Exactly solvable pieces for the spin-1/2 Heisenberg model on the square-kagome lattice, J = (1, 1/3)

Spins 1/2 sit on the infinite square-kagome lattice (corner-sharing triangles around squares and octagons). Its 2D cell has six sites (A1, A2, B1 to B4), and B2(0,1) is B2 shifted by (0,1) cells. Each cell's twelve bonds form two symmetry classes:
class 1, J₁ = 1: A1–B1, A1–B2(0,1), A1–B3, A1–B4(0,1), A2–B1(−1,0), A2–B2(−1,0), A2–B3, A2–B4 (making a connected net)
class 2, J₂ = 1/3: B1–B2, B1–B3, B2–B4, B3–B4 (making squares)
H = Σ J Sᵢ·Sⱼ counts each bond once, with ħ = 1. Bound the ground-state energy per site, e.

Decimal bounds are rounded outwards (lower ones down, upper ones up). Gaps and percentages come from the printed numbers.

Let cₖ be the mean of ⟨S·S⟩ over class k. The classes have 4/3 and 2/3 bonds per site, so e = (4/3)c₁ + (2/9)c₂. An operator inequality on a small piece, averaged over its symmetry copies, constrains c₁ and c₂ in any state. Minimizing e under such constraints gives a lower bound. A piece's sites are numbered as listed, and a sum of spins shares its letter with its quantum number.

Single bonds allow −3/4 ≤ c₁, c₂ ≤ 1/4, so e ≥ −7/6, with the optimum c = (−3/4, −3/4).

Stars.
(a) On the four-arm star {A1, B1, B3, B2(0,1), B4(0,1)}, K = S₂+S₃+S₄+S₅ and T = S₁+K give S₁·K = (1/2)T(T+1) − (1/2)K(K+1) − 3/8, with minimum −3/2 at (K, T) = (2, 3/2) (next −1 at (1, 1/2), then 0 at (0, 1/2)). Its four bonds of class 1 give 4c₁ ≥ −3/2, which the last optimum's −3 violates.
(b) The four-arm star {B1, A1, B2, B3, A2(1,0)} has the levels of (a). Its bonds 1–2, 1–5 (class 1) and 1–3, 1–4 (class 2) give 2c₁ + 2c₂ ≥ −3/2, which the last optimum's −3 violates.
By (a) and (b), e = (5/18)(4c₁) + (1/9)(2c₁ + 2c₂) ≥ −5/12 − 1/6 = −7/12, now at c = (−3/8, −3/8).

Simplices.
(c) On the triangle {A1, B1, B3}, T = S₁+S₂+S₃ gives S₁·S₂ + S₁·S₃ + S₂·S₃ = (1/2)T(T+1) − 9/8, with minimum −3/4 at T = 1/2 (next 3/4 at 3/2). Its bonds 1–2, 1–3 (class 1) and 2–3 (class 2) give 2c₁ + c₂ ≥ −3/4, which the last optimum's −9/8 violates.
By (a) and (c), e = (2/9)(4c₁) + (2/9)(2c₁ + c₂) ≥ −1/3 − 1/6 = −1/2, now at c = (−3/8, 0).

Complete multipartite pieces.
(d) On the square {B1, B4, B2, B3} (opposite corners first), K = S₁+S₂, L = S₃+S₄ and T = K+L give K·L = (1/2)T(T+1) − (1/2)L(L+1) − (1/2)K(K+1), with minimum −2 at (K, L, T) = (1, 1, 0) (next −1 at (1, 1, 1)). Its four bonds of class 2 give 4c₂ ≥ −2, which the last optimum's 0 satisfies.
They gain nothing, as c = (−3/8, 0) still satisfies the one inequality kept for these pieces.

Pieces with weighted inner bonds.
(e) On the bow tie {A1, B1, B3, B2(0,1), B4(0,1)}, K = S₂+S₃, L = S₄+S₅, M = K+L and T = S₁+M give 2S₁·M + S₄·S₅ + S₂·S₃ = T(T+1) − M(M+1) + (1/2)L(L+1) + (1/2)K(K+1) − 9/4, with minimum −5/2 at (K, L, M, T) = (0, 1, 1, 1/2) and (1, 1, 2, 3/2) (next −3/2 at (0, 0, 0, 1/2) and (1, 1, 1, 1/2)), up to swapping like groups of sites. Its bonds 1–2, 1–3, 1–4, 1–5 (class 1) and 2–3, 4–5 (class 2), counted with their weights, give 8c₁ + 2c₂ ≥ −5/2, which the last optimum's −3 violates.
By (a) and (e), e = (1/9)(4c₁) + (1/9)(8c₁ + 2c₂) ≥ −1/6 − 5/18 = −4/9, now at c = (−3/8, 1/4).

Trial states give upper bounds.
Put B1, B2, B3 and B4 down and A1 and A2 up in every cell. Then 8 of 8 and 0 of 4 bonds are antiparallel, so c = (−1/4, 1/4) and e ≤ −5/18 < −0.2777.
On each antiparallel bond, with i up and j down, now apply exp(−2iθ SˣᵢSʸⱼ), and write s = sin θ, u = cos θ. These gates commute, and a partner of spin S shortens a site's mean spin by u^(2S). Summing 2S over a site's partners gives m = 4 (A1, A2) and 2 (B1, B2, B3, B4). With g = uᵐ⁻¹, a gated bond's ⟨S·S⟩ is multiplied by gᵢgⱼ + s(gᵢ + gⱼ), and any other's by u^(2S) for each partner that its ends don't share:
  c₁ = −(1/4)u⁴ − (1/4)su − (1/4)su³
  c₂ = (1/4)u²
At s = 0.38, c ≈ (−0.34607, 0.21390) and e ≤ −0.4138.
Or isolate the bond {A1, B1} and the tailed triangle {A2, B2(−1,0), B3, B4}, repeated in every cell. Rotation-averaged ground states make all other bonds vanish. On {A2, B2(−1,0), B3, B4}, K = S₃+S₄, L = S₂+K and T = S₁+L give S₁·L + (1/3)S₃·S₄ = (1/2)T(T+1) − (1/2)L(L+1) + (1/6)K(K+1) − 5/8, with minimum −7/6 at (K, L, T) = (1, 3/2, 1). So e ≤ (−3/4 − 7/6)/6 = −23/72 < −0.3194.

Each row keeps the pieces above it, except in the last column. Gaps run from the exact fractions above to the −0.4138 of the gated state, relative to its magnitude.
pieces added | inequalities kept for these pieces (the strongest for each left side) | e ≥ | gap | e ≥ from these and single bonds
single bonds | 4 | −1.1667 | 182% | −1.1667
stars | 5 | −0.5834 | 41% | −0.5834
simplices | 1 | −0.5000 | 21% | −0.6112
complete multipartite pieces | 1 | −0.5000 | 21% | −1.1112
pieces with weighted inner bonds | 11 | −0.4445 | 7.4% | −0.4445
The last column also rests on:
  for simplices, e = (4/9)(−c₂) + (2/3)(2c₁ + c₂) ≥ −1/9 − 1/2 = −11/18
  for complete multipartite pieces, e = (4/3)c₁ + (1/18)(4c₂) ≥ −1 − 1/9 = −10/9
  for pieces with weighted inner bonds, e = (1/9)(−c₂) + (1/6)(8c₁ + 2c₂) ≥ −1/36 − 5/12 = −4/9
Of the inequalities kept in all rows together, 13 aren't printed above, as no bound in the table needs them.

So −0.4445 ≤ e ≤ −0.4138. The gated state leaves slack 0.1157 in (a) and 0.1592 in (e). Multiplied by 1/9 and 1/9, that is 42% and 58% of the gap of 0.0307. With e ≤ −0.4138, the inequalities above force −0.375 ≤ c₁ ≤ −0.306; c₂ ≥ −0.026. Separable pairs have c₁ ≥ −1/4, so there are entangled bonds in class 1.

Varying J₂ alone also uses:
  6c₁ + 4c₂ ≥ −5/2, from weights 2 (1–2, 1–3, 1–4, 1–5) and 1 (2–3, 4–5) on the bow tie {B1, A1, B3, B2, A2(1,0)}
The bound is then a broken line:
J₂ | optimal c | e ≥
0 to 1/2 | (−3/8, 1/4) | −1/2 + (1/6)J₂
1/2 to 4/3 | (−1/4, −1/4) | −1/3 − (1/6)J₂
4/3 to 2 | (−1/12, −1/2) | −1/9 − (1/3)J₂